Matching powers in a factorization for a sextic potential in five dimensions

(a) A particle in five dimensions has H = −∇² + V with V = r⁶/4 − 3r⁵ + 12r⁴ − 18r³ + 6r² + 18r (ħ²/2m = 1). E₀ is its lowest energy. Choose the factorization so as to cancel as much of V as possible. Does it give E₀ exactly?
(b) A particle in five dimensions has H = −∇² + V with V = r⁶/4 − 3r⁵ + 12r⁴ − 18r³ + 3r² + 36r (ħ²/2m = 1). E₀ is its lowest energy with angular momentum ℓ = 3. The rest is as in (a).

Bounds are rounded outwards (lower ones down, upper ones up). Gaps and percentages come from the rounded numbers as printed.

(a) The ground state has no node, so work among radial states. Here ∇²ψ = ψ″ + 4ψ′/r, with weight r⁴.

For real W(r), integrating ‖ψ′ + Wψ‖² by parts gives H = A†A + U, with A = d/dr + W and U = V + div W − W², where div W = W′ + 4W/r (it is enough to treat ψ that vanish near r = 0). As A†A ≥ 0, E₀ ≥ inf U, and a number lies under U if the difference can be written with no negative term. Take W = ar³ + br² + kr, and cancel the coefficients in U of
  r⁶: 1/4 − a² = 0, take a = 1/2
  r⁵: −2ab − 3 = −b − 3 = 0, so b = −3
  r⁴: −2ak − b² + 12 = 3 − k = 0, so k = 3

With W = r³/2 − 3r² + 3r,
  div W = 7r²/2 − 18r + 15 and W² = r⁶/4 − 3r⁵ + 12r⁴ − 18r³ + 9r²
  U = r²/2 + 15
  U − 15 = r²/2 ≥ 0
so E₀ ≥ 15, though not with equality, as U isn't constant.

It pays to cancel less. For W = r³/10 − r²/2 + 9/4,
  div W = 7r²/10 − 3r + 9/r and W² = r⁶/100 − r⁵/10 + r⁴/4 + 9r³/20 − 9r²/4 + 81/16
  U = 6r⁶/25 − 29r⁵/10 + 47r⁴/4 − 369r³/20 + 179r²/20 + 15r − 81/16 + 9/r
  r(U − 71/4) = 6r⁷/25 − 29r⁶/10 + 47r⁵/4 − 369r⁴/20 + 179r³/20 + 15r² − 365r/16 + 9 = (r − 5/6)²[(r − 29/6)²[(6/25)r(r − 3/8)² + 29r/800 + 13723/26325] + (8/1053)(r − 809/240)²] + 425r/15552 + 45083/93312 ≥ 0
so E₀ ≥ 71/4 = 17.75.

Upper bound. The mean energy of any trial state is at least E₀. The state ψ = e^(−a²r²/2) has ⟨rⁿ⁺²⟩/⟨rⁿ⟩ = (n + 5)/(2a²) and ⟨r⟩ = 8/(3√π·a), and kinetic energy 5a²/2. So ⟨H⟩ = 5a²/2 + 315/(32a⁶) − 96/(√π·a⁵) + 105/a⁴ − 144/(√π·a³) + 15/a² + 48/(√π·a), which has a minimum near a = 1.52, and a = 3/2 gives E₀ ≤ 45/8 + 70/81 − 1024/(81√π) + 560/27 − 128/(3√π) + 20/3 + 32/√π < 20.75.

So 17.75 ≤ E₀ ≤ 20.75, a gap of 14% of the zero-point energy. Numerically (uncertified) E₀ ≈ 20.705. On the same scale the lower bounds 15.00 and 17.75 miss it by 28% and 14%, and the upper by 0.22%.

(b) Writing ψ = r³Yf(r), with Y a spherical harmonic, makes f a radial function in 11 dimensions, with ∇²f = f″ + 10f′/r and weight r¹⁰.

For real W(r), integrating ‖f′ + Wf‖² by parts gives H = A†A + U, with A = d/dr + W and U = V + div W − W², where div W = W′ + 10W/r (it is enough to treat f that vanish near r = 0). Take W = ar³ + br² + kr, and cancel the coefficients in U of
  r⁶: 1/4 − a² = 0, take a = 1/2
  r⁵: −2ab − 3 = −b − 3 = 0, so b = −3
  r⁴: −2ak − b² + 12 = 3 − k = 0, so k = 3

With W = r³/2 − 3r² + 3r,
  div W = 13r²/2 − 36r + 33 and W² = r⁶/4 − 3r⁵ + 12r⁴ − 18r³ + 9r²
  U = r²/2 + 33
  U − 33 = r²/2 ≥ 0
so E₀ ≥ 33, though not with equality, as U isn't constant.

Upper bound. The state f = e^(−a²r²/2) has ⟨rⁿ⁺²⟩/⟨rⁿ⟩ = (n + 11)/(2a²) and ⟨r⟩ = 256/(63√π·a), and kinetic energy 11a²/2. So ⟨H⟩ = 11a²/2 + 2145/(32a⁶) − 512/(√π·a⁵) + 429/a⁴ − 3072/(7√π·a³) + 33/(2a²) + 1024/(7√π·a), which has a minimum near a = 1.65, and a = 2 gives E₀ ≤ 22 + 2145/2048 − 16/√π + 429/16 − 384/(7√π) + 33/8 + 512/(7√π) < 55.3.

So 33.0 ≤ E₀ ≤ 55.3, a gap of 50% of the height above the bottom of the well. Numerically (uncertified) E₀ ≈ 44.60. On the same scale the lower bound misses it by 26%, and the upper by 24%.